Ground-state positivity for a Kitaev–Γ model on a triangle

Each site has a spin ½ with Pauli matrices X, Y, Z, and a string is a product of these. Without a trial state, bound ⟨O⟩ from below in every ground state, for
  H = −3Y₁Y₂ − 3Z₁Z₃ − 3X₂X₃ + X₁Z₂ + Z₁X₂ + X₁Y₃ + Y₁X₃ + Y₂Z₃ + Z₂Y₃
    O = −Y₁X₃

Lower bounds are rounded down. Percentages come from the rounded numbers as printed.

No operator A can lower a ground state's energy E₀, so ⟨A†[H, A]⟩ = ⟨A†(H − E₀)A⟩ ≥ 0. Write Re for the Hermitian part. Squares have nonnegative means in any state. A commutator with H has mean 0 in any eigenstate. Take
  A₁ = X₁Z₂ + iZ₁Z₂X₃ + iY₁Z₂Z₃ − Z₂Y₃
    [H, A₁] = 6X₂Z₃ + 6iY₁X₂Y₃ − 8iY₁Z₂Z₃ + 8Z₂Y₃ − 8X₁Z₂ − 8iZ₁Z₂X₃ + 6iX₁Y₂X₃ − 6Z₁Y₂ + 2Y₂X₃ + 2iZ₁Y₂Y₃ + 2iX₁X₂Z₃ − 2Y₁X₂
    Re(A₁†[H, A₁]) = −32 + 32Z₁Z₃ + 32X₁Y₃ − 32Y₁X₃ + 12Y₁Y₂ + 12X₂X₃ − 4Z₁X₂ − 4Y₂Z₃ + 12Y₂X₃ + 12Y₁X₂ + 4X₂Z₃ + 4Z₁Y₂
  A₂ = Z₁X₂ − iX₁X₂X₃
    [H, A₂] = −2X₂Z₃ − 2iY₁X₂Y₃ + 2Y₂X₃ + 2Y₁X₃ + 2iX₁X₂X₃ − 2Z₁X₂ − 2iZ₁Z₂Z₃ + 2iZ₁Y₂Y₃
    Re(A₂†[H, A₂]) = −4 − 4Z₁Z₃ − 4X₁Y₃ − 4Y₁X₃ − 2X₁Z₂ − 2Z₁X₂ − 2Y₂Z₃ − 2Z₂Y₃
  A₃ = 11Z₁ + 6iX₁Y₂ − 8Z₃ − 6Z₁X₂X₃
    A₃†A₃ = 257 − 132Y₁Y₂ − 176Z₁Z₃ − 132X₂X₃
  i[H, Z₁Z₂X₃]/2 = 3Z₂Y₃ − 3Z₁Y₂ + Y₁X₃ + Y₂X₃ − X₁Z₂ + Z₁Z₃, whose mean is 0
  i[H, X₁X₂X₃]/2 = −Y₂X₃ − Y₁X₃ + X₂Z₃ + Z₁X₂, whose mean is 0
  i[H, Y₁Y₂Y₃]/2 = −Z₁Y₂ − Y₂Z₃ + Y₁X₃ + Y₁X₂, whose mean is 0
  i[H, Y₁Z₂Z₃]/2 = 3X₂Z₃ − 3X₁Z₂ − Z₁Z₃ + Z₂Y₃ − Y₁X₂ − Y₁X₃, whose mean is 0
Let W = 11Re(A₁†[H, A₁]) + 88Re(A₂†[H, A₂]) + A₃†A₃ + 88(i[H, Z₁Z₂X₃]/2) + 220(i[H, X₁X₂X₃]/2) − 220(i[H, Y₁Y₂Y₃]/2) − 88(i[H, Y₁Z₂Z₃]/2), and compare it with O term by term:
operator | coefficient in W | in 968·O
Y₁X₃ | 11·(−32) + 88·(−4) + 88 + 220·(−1) − 220 − 88·(−1) = −968 | −968
Z₁Z₃ | 11·32 + 88·(−4) − 176 + 88 − 88·(−1) = 0 | 0
X₁Y₃ | 11·32 + 88·(−4) = 0 | 0
Y₁Y₂ | 11·12 − 132 = 0 | 0
X₂X₃ | 11·12 − 132 = 0 | 0
Z₁X₂ | 11·(−4) + 88·(−2) + 220 = 0 | 0
Y₂Z₃ | 11·(−4) + 88·(−2) − 220·(−1) = 0 | 0
Y₂X₃ | 11·12 + 88 + 220·(−1) = 0 | 0
Y₁X₂ | 11·12 − 220 − 88·(−1) = 0 | 0
X₂Z₃ | 11·4 + 220 − 88·3 = 0 | 0
Z₁Y₂ | 11·4 + 88·(−3) − 220·(−1) = 0 | 0
X₁Z₂ | 88·(−2) + 88·(−1) − 88·(−3) = 0 | 0
Z₂Y₃ | 88·(−2) + 88·3 − 88 = 0 | 0
1 | 11·(−32) + 88·(−4) + 257 = −447 | 0
So 968·O = W + 447. As ⟨W⟩ ≥ 0, ⟨O⟩ ≥ 447/968 ≥ 0.4617.

Numerically (uncertified) the least mean is 0.577, of which the bound proves 80%.